Local energies of the spin-3/2 Ising chain with single-ion anisotropy and a field along x

Each site n ∈ ℤ has a spin Sₙ of length 3/2 (ħ = 1), and

H = Σₙ [SᶻₙSᶻₙ₊₁ + (Sᶻₙ)² − 3 Sˣₙ].

Bound the ground-state energy per site, e, by Barta's inequality with Jastrow functions.

Bounds are rounded outwards (lower ones down, upper ones and ⟨H⟩ up). Gaps come from the printed bounds.

No off-diagonal element in the z basis is positive. The ground state is then nonnegative, so for any ψ > 0, e is an average of the local energy Hψ/ψ per site over configurations, and at least its minimum. For spins of length s and z component m, put ψ = φ Π √binomial(2s, s + m). A step from m to m ± 1 then contributes s ∓ m in place of a square root. Single and double arrows are m = ±½ and ±3/2.

For φ = 1 the local energy is 0 on the repeated pattern ⇑, −4 on ↑, −2.5 on ⇑↑, −4.5 on ⇑⇓ and −13/3 on ↑↑↓, and a search of all patterns finds nothing lower than −4.5.

For φ = Πₙ u^((Sᶻₙ)²) v^(2 SᶻₙSᶻₙ₊₁), lowering Sᶻₙ multiplies φ by u^(−2Sᶻₙ + 1) v^(−2Sᶻₙ₋₁ − 2Sᶻₙ₊₁) (with the values before the move).

pattern | local energy | at u = 8/9, v = 15/16
⇑ | 4.5 − 4.5u⁻²v⁻⁶ | −3.8886
↑ | 0.5 − 3v⁻² − 1.5u²v² | −3.9550
⇑↑ | 2 − 2.25u⁻²v⁻² − 1.5v⁻⁶ − 0.75u²v⁶ | −3.8517
⇑↓ | 0.5 − 2.25u⁻²v² − 1.5v⁶ − 0.75u²v⁻⁶ | −3.8941
⇑⇓ | −4.5u⁻²v⁶ | −3.8667
↑↓ | −3v² − 1.5u²v⁻² | −3.9852
↑↑↓ | −11/6 − v² − 0.5u²v⁻² − u² | −3.9519

Each piece of the local energy depends on at most three consecutive spins, so a configuration is a path through overlapping words, and the lowest is a cycle. The table shows a few, including the lowest from a search of them all, the pattern ↑↓, so e ≥ −3.9852.

A matrix-product state of bond dimension 8 gives e ≤ −3.8975. Each row below optimizes one factor for every product of z components of its type and of even degree. The factors printed above were simplified, so a row of the same type can do better. A gap is the distance to −3.8975 as a fraction of that bound's depth below the infinite-temperature energy of 1.25.

products | factors | e ≥ | gap | some lowest patterns | ⟨H⟩ in ψ | time
one site | 1 | −4.5 | 12% | ⇑⇓, ↑↓ | −3.74999 | 0.01 s
pairs, distance ≤ 1 | 2 | −3.966 | 1.3% | ⇑, ⇑⇓, ↑↓ | −3.8963 | 0.01 s
pairs, distance ≤ 2 | 3 | −3.924 | 0.51% | ⇑⇓, ↑↓, ⇑⇑⇓⇓ | −3.89731 | 0.02 s
pairs, distance ≤ 3 | 4 | −3.916 | 0.36% | ⇑, ↑↓, ⇑⇑⇑⇓⇓⇓ | not computed | 0.2 s
degree ≤ 4, distance ≤ 2 | 12 | −3.9042 | 0.13% | ⇑⇓, ↑↓, ↑↑↓↓ | −3.89749 | 0.5 s
degree ≤ 4, distance ≤ 3 | 23 | −3.8989 | 0.027% | ↑, ⇑⇓, ↑↓ | not computed | 4 s

So local energies and that state give −3.8989 ≤ e ≤ −3.8975. The lower bound comes from the optimized factors of the row “degree ≤ 4, distance ≤ 3”, by a separate certificate that is not printed. For comparison, locally translation-invariant density matrices on three spins give e ≥ −3.9040 (0.04 s), a gap of 0.0065, which is 4.6 times wider than the 0.0014 of local energies.